Bazley's matrices for the lowest Pᵉ state of two particles of masses 5 and 1 around a charge 6

In the continuum, with a fixed nucleus, in units of 1/6 bohr and 36 hartree,
H = p₁²/10 + p₂²/2 − 1/r₁ − 1/r₂ + 1/(6r₁₂).
Bound E, the bottom of the spectrum with L = 1 and even parity.

Final and intermediate bounds are rounded outwards (lower ones down, upper ones up), with their coefficients rounded in the safe direction. Gaps come from the printed bounds.

1. No repulsion. The lowest Pᵉ levels Eₖ are −3/4 (2p2p), −49/72 (2p3p), −21/32 (2p4p) and −129/200 (2p5p), with the continuum at −5/8, so E ≥ −0.75. The radial functions, before normalizing, are
2p of particle 1: r·e^(−5r/2); 2p of particle 2: r·e^(−r/2); 3p of particle 2: (6r − r²)e^(−r/3); 4p of particle 2: (80r − 20r² + r³)e^(−r/4).

2. The matrix B of r₁₂. With x < y the two radii, r₁₂'s Legendre series contains (x²/(3y) + y)P₀ and (x⁴/(7y³) − x²/(3y))P₂. Call the radial integrals Dₖ. For example, particle 1's 2p cloud, spherically averaged, lies at a mean distance r + 0.4/r − (0.4/r + 1 + r + 5r²/12)e^(−5r) from a point at radius r.
B₁₁ = D₀ − D₂/5 ≈ 5.11716, with D₀ ≈ 5.099642, D₂ ≈ −0.087565
B₁₂ = D₀ − D₂/5 ≈ −1.74141, with D₀ ≈ −1.74510, D₂ ≈ −0.01847
B₂₂ = D₀ − D₂/5 ≈ 12.5525, with D₀ ≈ 12.5443, D₂ ≈ −0.0409
B₁₃ = D₀ − D₂/5 ≈ −0.724576, with D₀ ≈ −0.7265802, D₂ ≈ −0.0100227
B₂₃ = D₀ − D₂/5 ≈ −3.74548, with D₀ ≈ −3.747756, D₂ ≈ −0.011355
B₃₃ = D₀ − D₂/5 ≈ 23.0297, with D₀ ≈ 23.02495, D₂ ≈ −0.02354

3. Projecting the repulsion. On any span of these states, 1/(6r₁₂) ≥ B⁻¹/6 by Cauchy–Schwarz, while states outside it keep at least the next bare level. With 2p2p alone, B₁₁ ≤ 5.1172 gives E ≥ min(−3/4 + 1/(6·5.1172), −49/72) ≥ −0.71744.
For more states, let M = 6B + diag(1/(Eₖ − e)). By Sylvester's law of inertia, the projected operator has as many levels below e as there are Eₖ < e, less the number of M's negative pivots. Each M below comes from the rounded B, and its pivots have the same signs with the exact B.
With 2p3p added, at e = −0.71628, above one bare level, M ≈ [1.04697, −10.44846; −10.44846, 103.3070] has pivots 1.05, −0.97. So E ≥ −0.71628.
With 2p4p added, at e = −0.71595, above one bare level, M ≈ [1.33438, −10.44846, −4.347456; −10.44846, 103.5680, −22.47288; −4.347456, −22.47288, 154.9286] has pivots 1.33, 21.8, −6.05. So E ≥ −0.71595.
Likewise, at e = −0.66563, above two bare levels, M ≈ [18.85041, −10.44846, −4.347456; −10.44846, 8.3158, −22.47288; −4.347456, −22.47288, 244.7880] has pivots 18.9, 2.52, −1.48, so the second Pᵉ level is at least −0.66563.

4. A trial state. Couple the orbitals r·e^(−6r) (p) and r·e^(−r) (p), which have ⟨p²⟩ = 36 and 1, and ⟨1/r⟩ = 3 and 1/2.
The first has the potential 1/r − (1/r + 9 + 36r + 72r²)e^(−12r), which over the second's radial density (4r⁴/3)e^(−2r) gives F⁰ ≈ 1/2 − 0.0002082 − 0.0005355 − 0.0007650 − 0.0006557 = 0.4978356. Slater's other integral is F² ≈ 0.0518006, and 1/r₁₂ gives F⁰ − F²/5 ≈ 0.487475.
Multiplying the exponents by t gives ⟨H⟩ ≤ 4.1t² − 3.418754t, whose minimum at t ≈ 0.4169 proves E ≤ −0.71267.

Result: −0.71595 ≤ E ≤ −0.71267. Relative to the trial energy's rise above step 1, 0.03733, the gaps are 12.8% (one state), 9.7% (two states) and 8.8% (three states). Removing the outer particle within this sector takes between 3.15 and 3.28 hartrees.

Second case. With a fixed nucleus, in units of 1/10 bohr and 100 hartree,
H = p₁²/10 + p₂²/2 − 1/r₁ − 1/r₂ + 1/(10r₁₂).

1. No repulsion. As in the last case.

2. The matrix B of r₁₂. As in the last case.

3. Projecting the repulsion. On any span of these states, 1/(10r₁₂) ≥ B⁻¹/10 by Cauchy–Schwarz, while states outside it keep at least the next bare level. With 2p2p alone, B₁₁ ≤ 5.1172 gives E ≥ min(−3/4 + 1/(10·5.1172), −49/72) ≥ −0.73046.
For more states, let M = 10B + diag(1/(Eₖ − e)).
With 2p3p added, at e = −0.72964, above one bare level, M ≈ [2.05569, −17.41410; −17.41410, 145.8981] has pivots 2.06, −1.62. So E ≥ −0.72964.
With 2p4p added, at e = −0.72939, above one bare level, M ≈ [2.65146, −17.41410, −7.245760; −17.41410, 146.0023, −37.45480; −7.245760, −37.45480, 243.9694] has pivots 2.65, 31.6, −4.48. So E ≥ −0.72939.
Likewise, at e = −0.67163, above two bare levels, M ≈ [38.41162, −17.41410, −7.245760; −17.41410, 13.4872, −37.45480; −7.245760, −37.45480, 295.3165] has pivots 38.4, 5.59, −2.83, so the second Pᵉ level is at least −0.67163.

4. A trial state. Couple the orbitals r·e^(−11r) (p) and r·e^(−2r) (p), which have ⟨p²⟩ = 121 and 4, and ⟨1/r⟩ = 11/2 and 1.
The first has the potential 1/r − (1/r + 33/2 + 121r + 1331r²/3)e^(−22r), which over the second's radial density (128r⁴/3)e^(−4r) gives F⁰ ≈ 1 − 0.0005602 − 0.0014221 − 0.0020055 − 0.0016969 ≈ 0.994315. Slater's other integral is F² ≈ 0.118361, and 1/r₁₂ gives F⁰ − F²/5 ≈ 0.970643.
Multiplying the exponents by t gives ⟨H⟩ ≤ 14.1t² − 6.402935t, whose minimum at t ≈ 0.2271 proves E ≤ −0.72690.

Result: −0.72939 ≤ E ≤ −0.72690. Relative to the trial energy's rise above step 1, 0.0231, the gaps are 15.4% (one state), 11.9% (two states) and 10.8% (three states). Removing the outer particle within this sector takes between 10.19 and 10.44 hartrees.

Third case. With a fixed nucleus, in units of 1/20 bohr and 400 hartree,
H = p₁²/10 + p₂²/2 − 1/r₁ − 1/r₂ + 1/(20r₁₂).

1. No repulsion. As in the last case.

2. The matrix B of r₁₂. As in the last case.

3. Projecting the repulsion. On any span of these states, 1/(20r₁₂) ≥ B⁻¹/20 by Cauchy–Schwarz, while states outside it keep at least the next bare level. With 2p2p alone, B₁₁ ≤ 5.1172 gives E ≥ min(−3/4 + 1/(20·5.1172), −49/72) ≥ −0.740230.
For more states, let M = 20B + diag(1/(Eₖ − e)).
With 2p3p added, at e = −0.739778, above one bare level, M ≈ [4.51499, −34.82820; −34.82820, 267.9355] has pivots 4.51, −0.73. So E ≥ −0.739778.
With 2p4p added, at e = −0.739640, above one bare level, M ≈ [5.81810, −34.82820, −14.491520; −34.82820, 267.9749, −74.90960; −14.491520, −74.90960, 472.5858] has pivots 5.82, 59.5, −2.82. So E ≥ −0.739640.
Likewise, at e = −0.676104, above two bare levels, M ≈ [88.81067, −34.82820, −14.491520; −34.82820, 26.4094, −74.90960; −14.491520, −74.90960, 510.9617] has pivots 88.8, 12.8, −0.78, so the second Pᵉ level is at least −0.676104.

4. A trial state. Couple the orbitals r·e^(−21r) (p) and r·e^(−4r) (p), which have ⟨p²⟩ = 441 and 16, and ⟨1/r⟩ = 21/2 and 2.
The first has the potential 1/r − (1/r + 63/2 + 441r + 3087r²)e^(−42r), which over the second's radial density (4096r⁴/3)e^(−8r) gives F⁰ ≈ 2 − 0.001311 − 0.003303 − 0.004624 − 0.003884 ≈ 1.98688. Slater's other integral is F² ≈ 0.25370, and 1/r₁₂ gives F⁰ − F²/5 ≈ 1.93614.
Multiplying the exponents by t gives ⟨H⟩ ≤ 52.1t² − 12.40319t, whose minimum at t ≈ 0.1190 proves E ≤ −0.738191.

Result: −0.73964 ≤ E ≤ −0.738191. Relative to the trial energy's rise above step 1, 0.011809, the gaps are 17.3% (one state), 13.4% (two states) and 12.3% (three states). Removing the outer particle within this sector takes between 45.27 and 45.86 hartrees.